Quenched free energy of a disordered Ising ladder

Ising spins ± sit on an infinite two-leg ladder. A step adds a rung, with weight u if its spins are equal or v if not, times x and y for equal spins along the first and second leg. Steps are independently of type A with (u, v) = (1, 5) or B with (u, v) = (5, 1), with probabilities 3/4 and 1/4, and x = 3 and y = 2 throughout. Bound γ = lim ⟨ln Z⟩/N = −βf per step.

Bounds are rounded outwards (lower ones down, upper ones up), as are the least and greatest ratios below. Gaps come from the printed numbers.

The state is the last rung, parallel or opposite. From the old state (row) to the new (column), the transfer matrices are A = [7 25; 5 35] and B = [35 5; 25 7].

By Jensen, averaging Z itself bounds γ from above: (3/4)A + (1/4)B = [14 20; 10 28] has the characteristic polynomial λ² − 42λ + 192 and top eigenvalue 21 + √249 ≈ 36.7797, so γ ≤ 3.6050. Multiplying each type's matrix by some c > 0 only adds ⟨ln c⟩ to γ, but can improve this annealed bound (Morita). Annealing shifts the types' frequencies to 0.781 and 0.219, and c = (6, 7) counters that. It gives [371 485; 265 679]/4, with eigenvalue (525 + √152241)/4 ≈ 228.7952, and subtracting (3/4) ln 6 + (1/4) ln 7 leaves γ ≤ 3.6026. Such weights on runs of 2, 3 and 4 steps give 3.600975, 3.6009619 and 3.6009618. From below, ln Z is convex in the entries' logarithms, so each entry may be replaced by its geometric mean: [10.467 16.719; 7.4767 23.406] has eigenvalue 29.8538, and γ ≥ 3.3963.

End the product of matrices with the column e = (3, 4), which doesn't change γ. A step M after the k steps W multiplies Z by a weighted mean of the ratios of WMe's components to We's, whatever came earlier. So the mean logarithms of the least and greatest ratio bound γ.
k = 0: Ae = (121, 155): 155/4 to 121/3; Be = (125, 103): 103/4 to 125/3. So (3/4) ln(155/4) + (1/4) ln(103/4) ≤ γ ≤ (3/4) ln(121/3) + (1/4) ln(125/3), or 3.554 ≤ γ ≤ 3.706.
k = 1: AAe = (4722, 6030): 1206/31 to 39.025; ABe = (3450, 4230): 846/31 to 28.513; BAe = (5010, 4110): 39.902 to 1002/25; BBe = (4890, 3846): 37.339 to 978/25. The unrounded ratios give (9/16) ln(1206/31) + (3/16) ln(846/31) + (3/16) ln(4110/103) + (1/16) ln(3846/103) ≤ γ ≤ (9/16) ln(4722/121) + (3/16) ln(3450/121) + (3/16) ln(1002/25) + (1/16) ln(978/25), or 3.596 ≤ γ ≤ 3.611.
k = 2: AAAe = (183804, 234660): 38.915 to 38.926; AABe = (129900, 165300): 27.412 to 27.510; ABAe = (137820, 168900): 39.929 to 39.948; ABBe = (130380, 159060): 37.602 to 37.792; BAAe = (195420, 160260): 38.992 to 39.006; BABe = (141900, 115860): 28.189 to 28.324; BBAe = (195900, 154020): 40.046 to 40.062; BBBe = (190380, 149172): 38.786 to 38.933. The unrounded ratios give 3.6005 ≤ γ ≤ 3.6019.
k = 3: AAAAe = (7153128, 9132120): 38.916 to 38.918; AAABe = (5041800, 6435000): 27.422 to 27.431; AABAe = (5187240, 6600600): 1158/29 to 39.933; AABBe = (4889160, 6219000): 37.622 to 37.638; ABAAe = (5374440, 6586200): 38.994 to 38.997; ABABe = (3889800, 4764600): 28.209 to 28.224; ABBAe = (5221800, 6370200): 40.049 to 40.051; ABBBe = (5061960, 6172920): 38.808 to 38.825; BAAAe = (7606440, 6237720): 38.922 to 38.924; BAABe = (5373000, 4404600): 27.484 to 27.495; BABAe = (5668200, 4627800): 39.943 to 39.946; BABBe = (5358600, 4372920): 37.743 to 37.764; BBAAe = (7641000, 6007320): 39.003 to 39.005; BBABe = (5545800, 4358520): 28.298 to 28.310; BBBAe = (7626600, 5975640): 40.058 to 40.060; BBBBe = (7409160, 5803704): 38.906 to 38.918. The unrounded ratios give 3.60092 ≤ γ ≤ 3.60105.

Gaps are relative to the plain annealed bound's excess over the last row's midpoint, 0.0040.
k | sequences | γ ≥ | γ ≤ | gap | time
3 | 16 | 3.60092 | 3.60105 | 3.3% | <0.01 s
4 | 32 | 3.600958 | 3.600969 | 0.28% | <0.01 s
5 | 64 | 3.60096148 | 3.60096242 | 0.024% | <0.01 s

The periodic chain AABA grows at 3.5809 per step, below γ. Long pure stretches, with eigenvalues 21 + √321 and 21 + √321, give 3.6614, above γ.